Classical Heisenberg spins on the diamond chain, with J₁, J₁′, J₂ and J₂′

The infinite diamond chain has sites (0,1) of type A and (1,0), (1,2) of type B, repeated with period (2,0), with metric R² = 3x² + y². Each site has a classical unit vector S in three dimensions, and H = Σ J Sᵢ·Sⱼ, counting each pair once, with couplings labelled by symmetry class.

class | R² | example | pairs per site
1 | 4 | (0,1) to (1,0), A–B | 4/3
1′ | 4 | (1,0) to (1,2), B–B | 1/3
2 | 12 | (−1,0) to (1,0), B–B | 2/3
2′ | 12 | (0,1) to (2,1), A–A | 1/3

Bound the ground-state energy per site, E₀, for (J₁, J₁′, J₂, J₂′) = (−5, −3, 3, 1), (8, 4, 3, 3), (−4, 1, 4, −1) and (4, 4, 1, 1).

Decimal bounds are rounded outwards (lower ones down, upper ones up). Gaps come from the printed bounds.

The Luttinger–Tisza method relaxes |S| = 1 on every site to ⟨|S|²⟩ = 1 on average. The energy is then a quadratic form in Fourier modes, so E₀ ≥ min λ(k), where λ is the lowest eigenvalue of Λ = ½ Σ J e^(ik·r), summed over the separations r from one sublattice to another. Here k·r = ux, and the sublattices are those of (0,1), (1,0) and (1,2). The nonzero upper entries are
Λ₁₁ = J₂′ cos 2u
Λ₁₂ = Λ₁₃ = J₁ cos u
Λ₂₂ = Λ₃₃ = J₂ cos 2u
Λ₂₃ = (1/2)J₁′

Symmetric points of the zone, with some exact eigenvalues, are:
k₁ = 0°: (2J₂ − J₁′)/2, and two more
k₂ = 90°: (−J₁′ − 2J₂)/2, −J₂′, (J₁′ − 2J₂)/2

For (−5, −3, 3, 1), in terms of each class's mean C = ⟨Sᵢ·Sⱼ⟩, the energy per site is E = −(20/3)C₁ − C₁′ + 2C₂ + (1/3)C₂′ ≥ −10. A squared sum of the spins a, b, c, … of a cluster is never negative, and averaging it over the cluster's symmetry images constrains these means. Brackets give the classes of its pairs. Elaborate squares can do better than simple ones, but are listed only where they match the best bound from λ.
On the triangle a (−1,0), b (1,0), c (0,1) [ac, bc in class 1; ab in 2], ⟨|2c − a − b|²⟩ = 6 − 8C₁ + 2C₂, so L₁ = 3 − 4C₁ + C₂ ≥ 0.
On the sites of L₁, L₂ = ⟨|a + b − c|²⟩ = 3 − 4C₁ + 2C₂ ≥ 0.
On the triangle a (1,0), b (0,1), c (2,1) [ab, ac in 1; bc in 2′], L₃ = ⟨|b + c − a|²⟩ = 3 − 4C₁ + 2C₂′ ≥ 0. So E + 6 = L₁ + (1/2)L₂ + (1/6)L₃ + (1 − C₁′) ≥ 0.
In floating point, λ = −5.8255, −9/2 at the symmetric points. The least found is −5.8788, at k = 30.1°. A grid of N steps along each reciprocal period misses at most B(2π/N)²/8, where B sums bounds on Λ's second derivatives in those phases. With B = 17/4, the grids N = 8, 64, 8192 (refined only where needed, in interval arithmetic) have the least λ = −5.8687, −5.87866, −5.8788, and so prove E₀ ≥ −6.20, −5.8838, −5.8789, in 0.1 s. The eigenvector there would need |S|² = (1.44, 0.78, 0.78) on the sublattices.
Lyons and Kaplan fix ⟨|S|²⟩ on each type of site, so a shift of Λ’s diagonal that sums to zero costs unit spins nothing. Adding 7/5 on A and −7/10 on B lifts the least λ to −5.7143, at k = 44.3°. With B = 17/4, the grid N = 8192 has the least λ = −5.71429, and so proves E₀ ≥ −5.7143.
Coplanar spins at azimuth k·r + φ on the site at r (one φ for each sublattice), with k = 44.4°, φ = (0°, 0°, 0°), all at polar angle 90° (as whenever none is given), have C = (0.71447, 1, 0.02094, 0.02094) and E ≤ −5.7142. So −5.7143 ≤ E₀ ≤ −5.7142. Relative to the size of the upper bound, the gaps were 75% (bonds), 5.0% (squares), 2.9% (Luttinger–Tisza) and 0.0018% (Lyons–Kaplan, all from the grid and rounding).

For (8, 4, 3, 3), E = (32/3)C₁ + (4/3)C₁′ + 2C₂ + C₂′ ≥ −15.
On the sites of L₁, ⟨|a + b + 2c|²⟩ = 6 + 8C₁ + 2C₂, so L₄ = 3 + 4C₁ + C₂ ≥ 0.
On the sites of L₁, L₅ = ⟨|a + b + c|²⟩ = 3 + 4C₁ + 2C₂ ≥ 0.
On the rhombus a (1,0), b (0,1), c (2,1), d (1,2) [ab, ac, bd, cd in 1; ad in 1′; bc in 2′], ⟨|a + b + c + d|²⟩ = 4 + 8C₁ + 2C₁′ + 2C₂′, so L₆ = 2 + 4C₁ + C₁′ + C₂′ ≥ 0. So E + 7 = (2/3)L₄ + (2/3)L₅ + (4/3)L₆ + (1/3)(1 − C₂′) ≥ 0.
Here λ = −7.3578, −5 at the symmetric points. The least found is −7.3802, at k = 20.2°. That is weaker than the bound so far. The eigenvector there would need |S|² = (1.64, 0.68, 0.68) on the sublattices.
Adding 68/21 on A and −34/21 on B lifts the least λ to −6.6195, at k = 20.9°. With B = 7, the grid N = 8192 has the least λ = −6.61947, and so proves E₀ ≥ −6.6195.
Coplanar spins with k = 27.3°, φ = (0°, 180°, 180°) have C = (−0.88862, 1, 0.57928, 0.57928) and E ≤ −6.4074. Coplanar spins with k = 90°, φ = (0°, 0°, 180°) and polar angles (180°, 36.9°, 36.9°) have C = (−0.79968, 0.27899, 0.27899, 1) and E ≤ −6.5999. Noncoplanar spins, optimized in the 24-site cell with period (16,0) (directions not listed), have C = (−0.748637, 0.313232, 0.120914, 0.707107) and E ≤ −6.6188. So −6.6195 ≤ E₀ ≤ −6.6188. The gaps were 127% (bonds), 5.8% (squares) and 0.011% (Lyons–Kaplan).

For (−4, 1, 4, −1), E = −(16/3)C₁ + (1/3)C₁′ + (8/3)C₂ − (1/3)C₂′ ≥ −26/3. Better, E + 14/3 = (4/3)L₂ + (1/3)(1 + C₁′) + (1/3)(1 − C₂′) ≥ 0.
Here λ = −4.5399, −9/2 at the symmetric points. The least found is −4.5399, at k₁. With B = 5, the grids N = 8, 64, 8192 each have the least λ = −4.53987, and so prove E₀ ≥ −4.93, −4.5459, −4.5399. The eigenvector at 0° would need |S|² = (2.16, 0.42, 0.42) on the sublattices.
Adding 1/25 on A and −1/50 on B lifts the least λ to −4.5200, at k₂. With B = 5, the grid N = 8192 has the least λ = −4.5200, and so proves E₀ ≥ −4.5201.
Coplanar spins with k = 55.2°, φ = (0°, 0°, 0°) have C = (0.5707, 1, −0.3486, −0.3486) and E ≤ −3.5238. Coplanar spins with k = 90°, φ = (0°, 180°, 0°) and polar angles (180°, 116.4°, 116.4°) have C = (0.44464, −0.60460, −0.60460, 1) and E ≤ −4.5185. So −4.5201 ≤ E₀ ≤ −4.5185. The gaps were 92% (bonds), 3.3% (squares), 0.47% (Luttinger–Tisza) and 0.035% (Lyons–Kaplan).

For (4, 4, 1, 1), E = (16/3)C₁ + (4/3)C₁′ + (2/3)C₂ + (1/3)C₂′ ≥ −23/3.
On a (−1,0), b (0,1), c (2,1), d (1,2) [ab, bd, cd in 1; bc in 2′; ad in a further class 3, with R² = 16; ac in a further class 4, with R² = 28], ⟨|2a + b − c − 2d|²⟩ = 10 + 4C₁ − 2C₂′ − 8C₃ − 4C₄, so 5 + 2C₁ − C₂′ − 4C₃ − 2C₄ ≥ 0. On a (−1,0), b (1,0), c (0,1), d (2,1), e (−1,2), f (1,2) [ac, bc, bd, ce, cf, df in 1; ae, bf in 1′; ab, ef in 2; cd in 2′; af, be in 3; ad, de in 4], ⟨|a + 2b + 3c + d + e + 2f|²⟩ = 20 + 44C₁ + 10C₁′ + 8C₂ + 6C₂′ + 8C₃ + 4C₄, so 10 + 22C₁ + 5C₁′ + 4C₂ + 3C₂′ + 4C₃ + 2C₄ ≥ 0. Adding these two cancels C₃ and C₄ and leaves L₇ = 15 + 24C₁ + 5C₁′ + 4C₂ + 2C₂′ ≥ 0.
On a (−1,0), b (1,0), c (0,1), d (2,1), e (−1,2), f (1,2) [ac, bc, bd, ce, cf, df in 1; ae, bf in 1′; ab, ef in 2; cd in 2′; af, be in 3; ad, de in 4], ⟨|2a − 2b + c − d + 2e − 2f|²⟩ = 18 + 8C₁ + 16C₁′ − 16C₂ − 2C₂′ − 16C₃ − 8C₄, so 9 + 4C₁ + 8C₁′ − 8C₂ − C₂′ − 8C₃ − 4C₄ ≥ 0. On a (−1,0), b (1,0), c (0,1), d (2,1), e (−1,2), f (1,2) [ac, bc, bd, ce, cf, df in 1; ae, bf in 1′; ab, ef in 2; cd in 2′; af, be in 3; ad, de in 4], ⟨|a + 2b + 3c + d + e + 2f|²⟩ = 20 + 44C₁ + 10C₁′ + 8C₂ + 6C₂′ + 8C₃ + 4C₄, so 10 + 22C₁ + 5C₁′ + 4C₂ + 3C₂′ + 4C₃ + 2C₄ ≥ 0. Adding these two with weights 1 and 2 cancels C₃ and C₄ and leaves L₈ = 29 + 48C₁ + 18C₁′ + 5C₂′ ≥ 0. So E + 31/9 = (1/6)L₇ + (1/36)L₈ + (5/36)(1 − C₂′) ≥ 0.
Here λ = −3.7446, −3 at the symmetric points. The least found is −3.7446, at k₁. That is weaker than the bound so far. The eigenvector at 0° would need |S|² = (1.76, 0.62, 0.62) on the sublattices.
Adding 8/9 on A and −4/9 on B lifts the least λ to −31/9, at k₁ and k₂.
Collinear spins with k = 0°, φ = (0°, 180°, 180°) have C = (−1, 1, 1, 1) and E = −3. Coplanar spins with k = −90°, φ = (0°, 180°, 0°) and polar angles (0°, 131.8°, 131.8°) have C = (−0.66653, −0.11147, −0.11147, 1) and E ≤ −3.4444. So −31/9 ≤ E₀ ≤ −3.4444. The gaps were 123% (bonds) and 0.0013% (squares, at the level of rounding).